Ground state of 5 logarithmic charges on the interval (−1, 1) beside 3 fixed charges

5 classical unit charges move on the interval (−1, 1), with the pair energy −ln|x − x′|. Each also has the energy U(x) = −(3/2) ln|x + 1| − (3/2) ln|x| − 5 ln|x − 1|, from a charge 3/2 fixed at −1, a charge 3/2 fixed at 0 and a charge 5 fixed at 1. Find the lowest energy E₀, and how many charges lie on each side of 0.

Bounds, including the cost of any other n, are rounded outwards (lower ones down, upper ones up). Gaps come from the printed bounds.

With the order fixed, and the number n of charges left of 0, every term is convex, so the energy lies above its tangent plane and a stationary point is that sector's minimum. Following Stieltjes, let y = Π(x − x_i). The force on x_i from the other mobile charges is y″/(2y′), and must equal U′ = −(3/2)/(x + 1) − (3/2)/x − 5/(x − 1). So (x³ − x)y″ + (16x² + 7x − 3)y′ vanishes at all 5 zeros of y, and is a multiple of y. The leading power fixes the factor as 100x + λ, with λ still free.

Moving 100xy to the left leaves a tridiagonal eigenvalue problem for λ:
1 ↦ −100x
x ↦ −84x² + 7x − 3
x² ↦ −66x³ + 14x² − 8x
x³ ↦ −46x⁴ + 21x³ − 15x²
x⁴ ↦ −24x⁵ + 28x⁴ − 24x³
x⁵ ↦ 35x⁵ − 35x⁴
The leading minors of λ minus this matrix, by the three-term recursion, are
λ
λ² − 7λ − 300
λ³ − 21λ² − 874λ + 4200
λ⁴ − 42λ³ − 1423λ² + 29484λ + 208800
λ⁵ − 70λ⁴ − 1351λ³ + 92512λ² + 348144λ − 10483200
λ⁶ − 105λ⁵ + 259λ⁴ + 175077λ³ − 1694456λ² − 47434800λ + 191520000

The last has 6 real roots. Each gives a y with a different n, as isolating its zeros in interval arithmetic shows, so every sector is covered. Σx and E use the unrounded zeros.
λ | Σx | zeros | n | E, at least
−34.974 | −2.916 | −0.919, −0.787, −0.611, −0.406, −0.192 | 5 | 13.9382
−15.395 | −2.1 | −0.907, −0.756, −0.551, −0.306, 0.421 | 4 | 11.717409
3.731 | −1.303 | −0.892, −0.714, −0.462, 0.251, 0.513 | 3 | 12.3683
24.968 | −0.418 | −0.867, −0.638, 0.154, 0.354, 0.579 | 2 | 15.9113
49.427 | 0.601 | −0.815, 0.102, 0.251, 0.433, 0.631 | 1 | 22.7204
77.243 | 1.76 | 0.072, 0.185, 0.331, 0.497, 0.675 | 0 | 33.3534
Each sector attains its E, so 11.717409 ≤ E₀ ≤ 11.717410, with n = 4. Any other n costs at least 0.65 more. For n = 4, y ≈ x⁵ + 2.100x⁴ + 1.220x³ − 0.09078x² − 0.2496x − 0.04864.

Cluster bounds, for comparison. Averaging over all subsets of m charges, E is 20/(m(m − 1)) times the mean energy of a subset in the weaker field tU, with t = (m − 1)/4. The same equation gives a subset's minimum. The last column is the gap per pair, relative to the unit coupling.
m | t | best positions | minimum | factor | lower bound | gap
2 | 1/4 | −0.811, 0.392 | 0.62528 | 10 | 6.252 | 55%
3 | 1/2 | −0.869, −0.503, 0.41 | 2.66746 | 10/3 | 8.891 | 28%
4 | 3/4 | −0.893, −0.677, −0.373, 0.417 | 6.33405 | 5/3 | 10.556 | 12%